A sum of squares for the transverse-field Ising model on a tree of five sites

Each site has a spin ½ with Pauli matrices X, Y, Z, and a string is a product of these. Enclose the lowest eigenvalue E₀ of
  (a) H = Z₁Z₂ + Z₂Z₃ − 2Z₂Z₄ + Z₄Z₅ − 5X₁ − X₂ − 5X₃ − 5X₄ − X₅
  (b) H = 2Z₁Z₂ + 2Z₂Z₃ − Z₂Z₄ + 2Z₄Z₅ − 2X₁ − 3X₂ − 2X₃ − 4X₄ − 2X₅

Bounds are rounded outwards (lower ones down, upper ones up). Unless stated otherwise, percentages come from the rounded numbers as printed.

(a) Giving each term its own lowest eigenvalue, E₀ ≥ −22. The aim is to write the energy as a constant plus squares A†A, whose means cannot be negative. H is unchanged by the site permutation (1 3). Average the ground state over the group that this generates, and write ≃ between operators that then have equal means. Then H ≃ 2Z₁Z₂ − 2Z₂Z₄ + Z₄Z₅ − 10X₁ − X₂ − 5X₄ − X₅. In A†A, two strings with real coefficients leave a cross term only if they commute, and a relative factor i reverses that. Take
  A₁ = 5 − 2X₂ − 3X₅ + Z₂Z₅
    A₁² = 39 − 20X₂ − 30X₅ + 10Z₂Z₅ + 12X₂X₅
  A₂ = 5 − 5X₁ + iY₁Z₂
    A₂†A₂ = 51 − 50X₁ + 10Z₁Z₂
  A₃ = 2Z₂ − 6Z₄ − Z₅ + 5iY₄
    A₃†A₃ = 66 − 24Z₂Z₄ − 4Z₂Z₅ + 12Z₄Z₅ − 60X₄
Let W = 2A₁² + 12A₂†A₂ + 5A₃†A₃, and compare it with the energy term by term:
operator | coefficient in W | in 60H
Z₁Z₂ | 12·10 = 120 | 120
Z₂Z₄ | 5·(−24) = −120 | −120
Z₄Z₅ | 5·12 = 60 | 60
X₁ | 12·(−50) = −600 | −600
X₂ | 2·(−20) = −40 | −60
X₄ | 5·(−60) = −300 | −300
X₅ | 2·(−30) = −60 | −60
Z₂Z₅ | 2·10 + 5·(−4) = 0 | 0
X₂X₅ | 2·12 = 24 | 0
1 | 2·39 + 12·51 + 5·66 = 1020 | 0
So 60H ≃ W − 1020 − 20X₂ − 24X₂X₅. As ⟨W⟩ ≥ 0 and no string's mean exceeds 1 in size, E₀ ≥ (−1020 − 20 − 24)/60 = −266/15 ≥ −17.7334.

For an upper bound, take these blocks side by side (unnormalized, with Z = 1 on ↑):
  |↑⟩ + |↓⟩ on site 1, with ⟨X₁⟩ = 1, ⟨Z₁⟩ = 0
  6|↑↑↑⟩ + 4|↑↑↓⟩ + 7|↑↓↑⟩ + 5|↑↓↓⟩ + 5|↓↑↑⟩ + 7|↓↑↓⟩ + 4|↓↓↑⟩ + 6|↓↓↓⟩ on sites 2, 3 and 4, with ⟨X₂⟩ = 58/63, ⟨Z₂⟩ = ⟨Z₄⟩ = 0, ⟨X₃⟩ = 62/63, ⟨X₄⟩ = 59/63, ⟨Z₂Z₃⟩ = −11/63, ⟨Z₂Z₄⟩ = 22/63
  |↑⟩ + |↓⟩ on site 5, with ⟨X₅⟩ = 1, ⟨Z₅⟩ = 0
A term's mean is the product of its parts' means in the blocks. This gives ⟨H⟩ = −11/63 − 2·(22/63) − 5 − 58/63 − 5·(62/63) − 5·(59/63) − 1 = −1096/63 ≤ −17.3968.

Hence −17.7334 ≤ E₀ ≤ −17.3968, a gap of 1.9% of the trial energy's depth below the spectrum's mean (at 0). Numerically (uncertified) E₀ ≈ −17.5960, so the upper bound has 59% of the slack. Of the unrounded lower bound's slack in the ground state, in shares rounded to add up, the squares in turn hold 17%, 5%, 27%, and the leftover terms 51%.

(b) Term by term, E₀ ≥ −20. Average as before. Then H ≃ 4Z₁Z₂ − Z₂Z₄ + 2Z₄Z₅ − 4X₁ − 3X₂ − 4X₄ − 2X₅. Take
  A₁ = 9 − 12X₂ + 3iY₁Z₂ + 5iY₂Z₃
    A₁†A₁ = 259 − 216X₂ − 72Y₁Y₂ + 120Z₂Z₃ ≃ 259 − 216X₂ − 72Y₁Y₂ + 120Z₁Z₂
  A₂ = 6 + Z₄Z₅ − 5X₅ + Z₂Z₅
    A₂² = 63 + 12Z₄Z₅ − 60X₅ + 12Z₂Z₅ + 2Z₂Z₄
  A₃ = 10 + 6Z₁Z₂ − 9X₁ − 2iZ₁Y₂
    A₃†A₃ = 221 + 120Z₁Z₂ − 180X₁ − 24X₂ + 36Y₁Y₂
  A₄ = 2Z₂ − 8Z₄ − 3Z₅ + 7iY₄
    A₄†A₄ = 126 − 32Z₂Z₄ − 12Z₂Z₅ + 48Z₄Z₅ − 112X₄
Let W = A₁†A₁ + 3A₂² + 2A₃†A₃ + 3A₄†A₄:
operator | in W | in 90H
Z₁Z₂ | 120 + 2·120 = 360 | 360
Z₂Z₄ | 3·2 + 3·(−32) = −90 | −90
Z₄Z₅ | 3·12 + 3·48 = 180 | 180
X₁ | 2·(−180) = −360 | −360
X₂ | −216 + 2·(−24) = −264 | −270
X₄ | 3·(−112) = −336 | −360
X₅ | 3·(−60) = −180 | −180
Y₁Y₂ | −72 + 2·36 = 0 | 0
Z₂Z₅ | 3·12 + 3·(−12) = 0 | 0
1 | 259 + 3·63 + 2·221 + 3·126 = 1268 | 0
So 90H ≃ W − 1268 − 6X₂ − 24X₄. Thus E₀ ≥ (−1268 − 6 − 24)/90 = −649/45 ≥ −14.4223.

For an upper bound, take these blocks side by side:
  2|↑↑↑⟩ + 3|↑↑↓⟩ + 5|↑↓↑⟩ + 3|↑↓↓⟩ + 3|↓↑↑⟩ + 5|↓↑↓⟩ + 3|↓↓↑⟩ + 2|↓↓↓⟩ on sites 1, 2 and 3, with ⟨X₁⟩ = ⟨X₃⟩ = 42/47, ⟨X₂⟩ = 38/47, ⟨Z₂⟩ = 0, ⟨Z₁Z₂⟩ = ⟨Z₂Z₃⟩ = −21/47
  3|↑↑⟩ + 4|↑↓⟩ + 4|↓↑⟩ + 3|↓↓⟩ on sites 4 and 5, with ⟨X₄⟩ = ⟨X₅⟩ = 24/25, ⟨Z₄⟩ = 0, ⟨Z₄Z₅⟩ = −7/25
This gives ⟨H⟩ = 2·(−21/47) + 2·(−21/47) + 2·(−7/25) − 2·(42/47) − 3·(38/47) − 2·(42/47) − 4·(24/25) − 2·(24/25) ≤ −14.1072.

Hence −14.4223 ≤ E₀ ≤ −14.1072, a gap of 2.2% of the trial energy's depth below the spectrum's mean (at 0). Numerically E₀ ≈ −14.2216, so the lower bound has 64% of the slack. The squares hold 30%, 26%, 5%, 25%, and the leftover terms 14%.